A lower bound worked in full for BH₃⁻ with B–H1 at 1.5 Å, (3e, 3o)

The model geometry is C3v, with these bond lengths in Å: each B–H 1.23. Angle: H1–B–H2 119°. From there B–H1 is set to 1.5 Å, the pieces moving rigidly. H is the Coulomb Hamiltonian of 3 electrons in the 3 natural orbitals of a ²A′ CASSCF/def2-SVP solution, with 3 inner orbitals (2 a′, 1 a″) kept full.

Orbitals (Cs labels; main atomic weights):
1 (a′): σ(B–H1); H1 1s 58%, B 2p 31%
2 (a′): B 2p
3 (a′): σ*(B–H1); H1 1s 41%, B 2p 35%

With E_pq = Σ_σ a†_pσ a_qσ, and leaving out the constant energy of the nuclei and inner orbitals, H = Σ h_pq E_pq + ½ Σ (pq|rs)(E_pq E_rs − δ_qr E_ps). The integrals below, rounded to whole millihartrees (mEh), define this finite model, whose lower bounds say nothing about the continuum. Those not related to them by permutation symmetry are zero.
h₁₁ = −1049, h₂₂ = −613, h₃₃ = −548, h₁₂ = 9, h₁₃ = −7, h₂₃ = −17
(11|11) = 540, (22|22) = 387, (33|33) = 555, (11|22) = 318, (11|33) = 526, (22|33) = 343
(12|12) = 20, (13|13) = 138, (23|23) = 22
(11|12) = 4, (11|13) = 56, (11|23) = 12, (12|13) = 8, (12|22) = −13, (12|23) = −18, (12|33) = 5, (13|22) = −60, (13|23) = 7, (13|33) = 41, (22|23) = 8, (23|33) = 8

Enclose its lowest doublet energy E by a trial state and a certificate short enough to check.

Energy bounds are rounded outwards (lower ones down, upper ones up), and floors on eigenvalues and the certificate's constant are rounded down. Gaps come from the printed energies.

The determinant Φ with occupations |210⟩ has E₀ = 2h₁₁ + h₂₂ + (11|11) + 2(11|22) − (12|12) = −1555. These orthogonal functions have its spin:
E₃₁²Φ/2, with coupling to Φ (13|13) = 138, lies −2h₁₁ + 2h₃₃ − (11|11) + (33|33) − 2(11|22) + 2(22|33) + (12|12) − (23|23) = 1065 above it
E₂₁E₃₂Φ, with squared norm 2 and coupling to Φ −h₁₃ − (11|13) + 2(12|23) − (13|22) = −25
On Φ and these, H − E₀ has the lower triangle [0; 138, 1065; −25, 44, 944]. The coefficients 1, −0.13, 0.03 give E ≤ −1555 − 18.8751/1.0187 ≤ −1573.52. Full CI, which is numerically exact, gives E ≤ −1574.159, so the correlation energy E₀ − E is 19.159 mEh.

On 3 electrons, H is a sum over pairs of K = (h + h′)/2 + v, where h and h′ act on the pair's two electrons and v is their repulsion. A doublet has on average 1.5 singlet and 1.5 triplet pairs. Each costs at least K's lowest eigenvalue for its spin (the D condition). The normalized pair 11 has 2×(−1049)/2 + 540 = −509.0, and 12 has (−1049 − 613)/2 + 318 ± 20. Here are K's blocks, as rounded lower triangles, each with a floor on its eigenvalues that was proved by exact elimination.
Singlet 11, 12, 13, 22, 23, 33: [−509.0; 12.0, −493.0; 74.2, 11.5, −134.5; 20.0, −12.0, −25.5, −226.0; 11.3, −81.5, 16.5, −0.7, −215.5; 138.0, 9.9, 53.0, 22.0, −0.7, 7.0] ≥ −556.0
Triplet 12, 13, 23: [−533.0; −4.5, −410.5; 45.5, 2.5, −259.5] ≥ −540.6
So E ≥ −1.5×556.0 − 1.5×540.6 = −1644.9, a gap of 369% of the correlation energy.

Holes give the Q condition. The full shell has the Fock elements F₁₁ = −1049 + 540 + 2×318 − 20 + 2×526 − 138 = 1021, F₂₂ = −613 + 387 + 2×318 − 20 + 2×343 − 22 = 1054, F₃₃ = −548 + 555 + 2×526 − 138 + 2×343 − 22 = 1585, F₁₂ = 3, F₁₃ = −12 and F₂₃ = 15, and the energy tr(h + F) = 1450. Its 3 holes have −F for h and the same repulsion, and form 1.5 singlet and 1.5 triplet pairs.
Singlet 11, 12, 13, 22, 23, 33: [−481.0; 3.5, −699.5; 87.7, 12.5, −639.0; 20.0, −20.5, −25.5, −667.0; 11.3, −72.0, 10.5, 0.7, −954.5; 138.0, 9.9, 66.5, 22.0, 0.7, −1030.0] ≥ −1068.8
Triplet 12, 13, 23: [−739.5; −3.5, −915.0; 36.0, −3.5, −998.5] ≥ −1003.6
So E ≥ 1450 − 1.5×1068.8 − 1.5×1003.6 = −1658.6, a gap of 441%.

Subtracting squares first does better. Let γ_pq = ⟨E_pq⟩ and Γ_pq,rs = Σ_στ ⟨a†_pσ a†_qτ a_sτ a_rσ⟩ = Γ_qp,sr = Γ_rs,pq in a real state, so that ⟨H⟩ = Σ h_pq γ_pq + ½ Σ (pr|qs) Γ_pq,rs. ‖B‖² is ⟨B†B⟩ summed over any spin components, P†_pq = a†_p↑a†_q↓ + a†_q↑a†_p↓ (one term if p = q), and σ_pq = a†_p σ a_q with Pauli's matrices.
s₁ = ‖P†₁₃ + 0.62P†₁₁ + 0.08P†₃₃ + 0.05P†₁₂‖² = 2.3958 − 1.3869γ₁₁ − 0.0025γ₂₂ − 1.0064γ₃₃ − 0.062γ₁₂ − 1.4γ₁₃ − 0.1γ₂₃ + 0.1922Γ₁₁,₁₁ + 0.0025Γ₁₂,₁₂ + 0.0025Γ₁₂,₂₁ + Γ₁₃,₁₃ + Γ₁₃,₃₁ + 0.0032Γ₃₃,₃₃ + 0.062Γ₁₁,₁₂ + 1.24Γ₁₁,₁₃ + 0.0496Γ₁₁,₃₃ + 0.1Γ₁₂,₁₃ + 0.1Γ₁₂,₃₁ + 0.008Γ₁₂,₃₃ + 0.16Γ₁₃,₃₃
s₂ = ‖P†₁₁ − 0.64P†₁₃ + 0.24P†₁₂ + 0.15P†₃₃‖² = 1.9569 − 1.4672γ₁₁ − 0.0576γ₂₂ − 0.4321γ₃₃ − 0.48γ₁₂ + 1.472γ₁₃ + 0.3072γ₂₃ + 0.5Γ₁₁,₁₁ + 0.0576Γ₁₂,₁₂ + 0.0576Γ₁₂,₂₁ + 0.4096Γ₁₃,₁₃ + 0.4096Γ₁₃,₃₁ + 0.01125Γ₃₃,₃₃ + 0.48Γ₁₁,₁₂ − 1.28Γ₁₁,₁₃ + 0.15Γ₁₁,₃₃ − 0.3072Γ₁₂,₁₃ − 0.3072Γ₁₂,₃₁ + 0.072Γ₁₂,₃₃ − 0.192Γ₁₃,₃₃
s₃ = ‖P†₂₂ + 0.25P†₁₁‖² = 1.0625 − 0.0625γ₁₁ − γ₂₂ + 0.03125Γ₁₁,₁₁ + 0.5Γ₂₂,₂₂ + 0.25Γ₁₁,₂₂
s₄ = ‖σ₁₃ − 0.13σ₃₁ + 0.07σ₂₂ − 0.02σ₂₁‖² = 0.0519γ₁₁ + 0.0147γ₂₂ + 3γ₃₃ − 0.0084γ₁₂ − 0.0008Γ₁₂,₁₂ − 0.0004Γ₁₂,₂₁ − 2.0338Γ₁₃,₁₃ − 1.0169Γ₁₃,₃₁ − 0.0147Γ₂₂,₂₂ + 0.12Γ₁₁,₂₃ + 0.78Γ₁₁,₃₃ − 0.0104Γ₁₂,₁₃ + 0.0084Γ₁₂,₂₂ − 0.2436Γ₁₂,₂₃ − 0.0052Γ₁₂,₃₁ − 0.1218Γ₁₂,₃₂

In ⟨H⟩ − 200.1s₁ − 42s₂ − 66.2s₃ − 138.6s₄, these coefficients change:
constant: −2.3958×200.1 − 1.9569×42 − 1.0625×66.2 ≥ −631.93
γ₁₁: −1049 + 1.3869×200.1 + 1.4672×42 + 0.0625×66.2 − 0.0519×138.6 ≈ −712.91
γ₂₂: −613 + 0.0025×200.1 + 0.0576×42 + 66.2 − 0.0147×138.6 ≈ −545.92
γ₃₃: −548 + 1.0064×200.1 + 0.4321×42 − 3×138.6 ≈ −744.27
γ₁₂: 18 + 0.062×200.1 + 0.48×42 + 0.0084×138.6 ≈ 51.73
γ₁₃: −14 + 1.4×200.1 − 1.472×42 ≈ 204.32
γ₂₃: −34 + 0.1×200.1 − 0.3072×42 ≈ −26.89
Γ₁₁,₁₁: 270 − 0.1922×200.1 − 0.5×42 − 0.03125×66.2 ≈ 208.47
Γ₁₂,₁₂: 318 − 0.0025×200.1 − 0.0576×42 + 0.0008×138.6 ≈ 315.19
Γ₁₂,₂₁: 20 − 0.0025×200.1 − 0.0576×42 + 0.0004×138.6 ≈ 17.14
Γ₁₃,₁₃: 526 − 200.1 − 0.4096×42 + 2.0338×138.6 ≈ 590.58
Γ₁₃,₃₁: 138 − 200.1 − 0.4096×42 + 1.0169×138.6 ≈ 61.64
Γ₂₂,₂₂: 193.5 − 0.5×66.2 + 0.0147×138.6 ≈ 162.44
Γ₃₃,₃₃: 277.5 − 0.0032×200.1 − 0.01125×42 ≈ 276.39
Γ₁₁,₁₂: 8 − 0.062×200.1 − 0.48×42 ≈ −24.57
Γ₁₁,₁₃: 112 − 1.24×200.1 + 1.28×42 ≈ −82.36
Γ₁₁,₂₂: 20 − 0.25×66.2 = 3.45
Γ₁₁,₂₃: 16 − 0.12×138.6 ≈ −0.63
Γ₁₁,₃₃: 138 − 0.0496×200.1 − 0.15×42 − 0.78×138.6 ≈ 13.67
Γ₁₂,₁₃: 24 − 0.1×200.1 + 0.3072×42 + 0.0104×138.6 ≈ 18.33
Γ₁₂,₂₂: −26 − 0.0084×138.6 ≈ −27.16
Γ₁₂,₂₃: −36 + 0.2436×138.6 ≈ −2.24
Γ₁₂,₃₁: 16 − 0.1×200.1 + 0.3072×42 + 0.0052×138.6 ≈ 9.61
Γ₁₂,₃₂: −120 + 0.1218×138.6 ≈ −103.12
Γ₁₂,₃₃: 14 − 0.008×200.1 − 0.072×42 ≈ 9.38
Γ₁₃,₃₃: 82 − 0.16×200.1 + 0.192×42 ≈ 58.05
Sharing each, unrounded, among its equal moments gives new integrals, and a new K.
Singlet 11, 12, 13, 22, 23, 33: [−295.97; 0.92, −297.09; 14.00, 7.25, −76.37; 3.45, −0.92, −25.46, −221.04; −0.45, −1.60, 24.93, 1.81, −280.09; 13.67, 6.63, 113.28, 22.00, 1.81, −191.50] ≥ −297.78
Triplet 12, 13, 23: [−331.36; −2.36, −199.65; −0.64, 10.93, −324.09] ≥ −331.44
So E ≥ −631.93 − 1.5×297.78 − 1.5×331.44 = −1575.76, a gap of 8.4%, and with the short trial state −1575.76 ≤ E ≤ −1573.52.

What each square buys, with the weights optimized afresh each time:
square | E ≥ with those up to it | E ≥ with all but it
s₁ | −1603.9 | −1641.3
s₂ | −1596.0 | −1587.5
s₃ | −1590.8 | −1596.0
s₄ | −1575.8 | −1590.8

A semidefinite program over all squares of aa, a†a† and a†a (DQG) certifies −1574.569 (a gap of 2.1%, in 0.01 s). Adding T1 and T2′, the sums of two squares of cubic operators whose three-electron terms cancel, gives −1574.160 (exact but for rounding).